The zero-point energy of springs on an infinite decorated chain of three sites per cell

Each site has a position x and a momentum p = −i∂/∂x. H is the sum of h over all shifts of the site numbers by multiples of 3. Enclose the ground-state energy per cell, e₀, for
  (a) 2h = p₁² + p₂² + p₃² + 2x₁² + x₂² + x₃² + (x₁ − x₂)² + 4(x₂ − x₃)² + (x₂ − x₆)² + (x₃ − x₅)²
  (b) 2h = p₁² + p₂² + p₃² + x₁² + x₂² + x₃² + (x₁ − x₂)² + (x₂ − x₃)² + 2(x₂ − x₆)² + (x₃ − x₅)²

Bounds are rounded outwards (lower ones down, upper ones up), and the rounded matrix W has its diagonal lowered where the proof needs it. Percentages come from the rounded numbers as printed.

(a) The potential is xᵀKx/2, with K = {K₁₁ = 3, K₁₂ = −1, K₂₂ = 8, K₂₃ = −4, K₂₆ = −1, K₃₃ = 7, K₃₅ = −1}, symmetric and periodic, with traces taken per cell. Dropping the springs gives e₀ ≥ 1 + √2/2 ≥ 1.7071, and a product of Gaussians gives e₀ ≤ ½Σ√Kᵢᵢ = √2 + √3/2 + √7/2 ≤ 3.6032. The exact answer is ½ tr √K, so let W be a rounded, symmetric √K. With A = ∇ + Wx and R = K − W², 2H = A†·A + ΣWᵢᵢ + xᵀRx. If R is diagonally dominant then R ⪰ 0, and ½ tr W is a lower bound. The energy of the state exp(−xᵀWx/2) exceeds that by ¼ tr(RW⁻¹), which is at most (tr R)/(4w) if W ⪰ w > 0.

Keeping only the diagonal and the bonds, take W = {W₁₁ = 1.5, W₁₂ = −0.2, W₂₂ = 2.4, W₂₃ = −0.8, W₂₆ = −0.2, W₃₃ = 2.2, W₃₅ = −0.2}.
Then R = {R₁₁ = 0.71, R₁₂ = −0.22, R₁₃ = −0.16, R₁₆ = −0.04, R₂₂ = 1.48, R₂₃ = −0.32, R₂₅ = −0.32, R₂₆ = −0.08, R₂₈ = −0.04, R₃₃ = 1.44, R₃₄ = −0.04, R₃₅ = −0.08, R₃₆ = −0.32, R₃₉ = −0.04}, whose diagonal dominates by 0.25, 0.06, 0. So e₀ ≥ 3.05. Gershgorin's discs give w = 1, and e₀ ≤ 3.05 + 3.63/(4·1) = 3.9575, which does not improve on the earlier upper bound.

Take W = {W₁₁ = 1.65, W₁₂ = −0.25, W₁₃ = −0.05, W₂₂ = 2.55, W₂₃ = −0.8, W₂₅ = −0.05, W₂₆ = −0.2, W₃₃ = 2.35, W₃₅ = −0.2, W₃₆ = −0.05}.
Then R = {R₁₁ = 0.2125, R₁₂ = 0.01, R₁₅ = −0.0225, R₁₆ = −0.0525, R₂₂ = 0.71, R₂₃ = −0.1325, R₂₄ = −0.0225, R₂₅ = −0.065, R₂₆ = −0.1, R₂₈ = −0.0425, R₂₉ = −0.02, R₃₃ = 0.75, R₃₄ = −0.0525, R₃₅ = −0.1, R₃₆ = −0.085, R₃₈ = −0.02, R₃₉ = −0.0425}, whose diagonal dominates by 0.0525, 0.0675, 0.0175. So e₀ ≥ 3.275. Gershgorin's discs give w = 1, and e₀ ≤ 3.275 + 1.6725/(4·1) = 5909/1600 ≤ 3.6932, which does not improve on the earlier upper bound.

Hence 3.275 ≤ e₀ ≤ 3.6032, a gap of 17% of the upper bound on what the springs add (3.6032 − 1.7071 = 1.8961). Numerically (uncertified) e₀ ≈ 3.4551, so the lower bound has 55% of the slack.

(b) Now K = {K₁₁ = 2, K₁₂ = −1, K₂₂ = 6, K₂₃ = −1, K₂₆ = −2, K₃₃ = 5, K₃₅ = −1}. Without springs, e₀ ≥ 3/2 = 1.5, and a product of Gaussians gives e₀ ≤ ½Σ√Kᵢᵢ = √2/2 + √5/2 + √6/2 ≤ 3.0499.

Take W = {W₁₁ = 1.2, W₁₂ = −0.3, W₂₂ = 2.1, W₂₃ = −0.2, W₂₆ = −0.5, W₃₃ = 1.8, W₃₅ = −0.2}.
Then R = {R₁₁ = 0.47, R₁₂ = −0.01, R₁₃ = −0.06, R₁₆ = −0.15, R₂₂ = 1.17, R₂₃ = −0.22, R₂₅ = −0.14, R₂₆ = −0.05, R₂₈ = −0.1, R₃₃ = 1.43, R₃₄ = −0.06, R₃₅ = −0.22, R₃₆ = −0.14, R₃₉ = −0.1}, whose diagonal dominates by 0.19, 0.19, 0.19. So e₀ ≥ 2.55. Gershgorin's discs give w = 0.9, and e₀ ≤ 2.55 + 3.07/(4·0.9) = 245/72 ≤ 3.4028, which does not improve on the earlier upper bound.

Keeping only the entries with |i − j| ≤ 6, take W = {W₁₁ = 1.34, W₁₂ = −0.28, W₁₃ = −0.02, W₁₆ = −0.04, W₂₂ = 2.3, W₂₃ = −0.24, W₂₅ = −0.04, W₂₆ = −0.46, W₂₈ = −0.02, W₃₃ = 2.1, W₃₄ = −0.02, W₃₅ = −0.24, W₃₆ = −0.04, W₃₉ = −0.02}.
Then R = {R₁₁ = 0.1236, R₁₂ = −0.0088, R₁₃ = −0.0008, R₁₄ = −0.0012, R₁₅ = −0.0256, R₁₆ = 0.0076, R₁₇ = −0.0008, R₁₈ = −0.0152, R₁₉ = −0.002, R₁,₁₂ = −0.0008, R₂₂ = 0.3008, R₂₃ = −0.0056, R₂₄ = −0.0252, R₂₅ = 0.0144, R₂₆ = −0.016, R₂₇ = −0.0148, R₂₈ = −0.02, R₂₉ = −0.0464, R₂,₁₁ = −0.0016, R₂,₁₂ = −0.0184, R₂,₁₄ = −0.0004, R₃₃ = 0.2568, R₃₅ = 0.0128, R₃₆ = −0.0028, R₃₇ = −0.0012, R₃₈ = −0.0288, R₃₉ = −0.0288, R₃,₁₀ = −0.0004, R₃,₁₁ = −0.0096, R₃,₁₂ = −0.0016, R₃,₁₅ = −0.0004}, whose diagonal dominates by 0.0172, 0.0008, 0.0392. So e₀ ≥ 2.87. Gershgorin's discs give w = 0.96, and e₀ ≤ 2.87 + 0.6812/(4·0.96) = 5851/1920 ≤ 3.0474.

Hence 2.87 ≤ e₀ ≤ 3.0474, a gap of 11% of the upper bound on what the springs add (3.0474 − 1.5 = 1.5474). Numerically e₀ ≈ 2.9597, so the lower bound has 51% of the slack.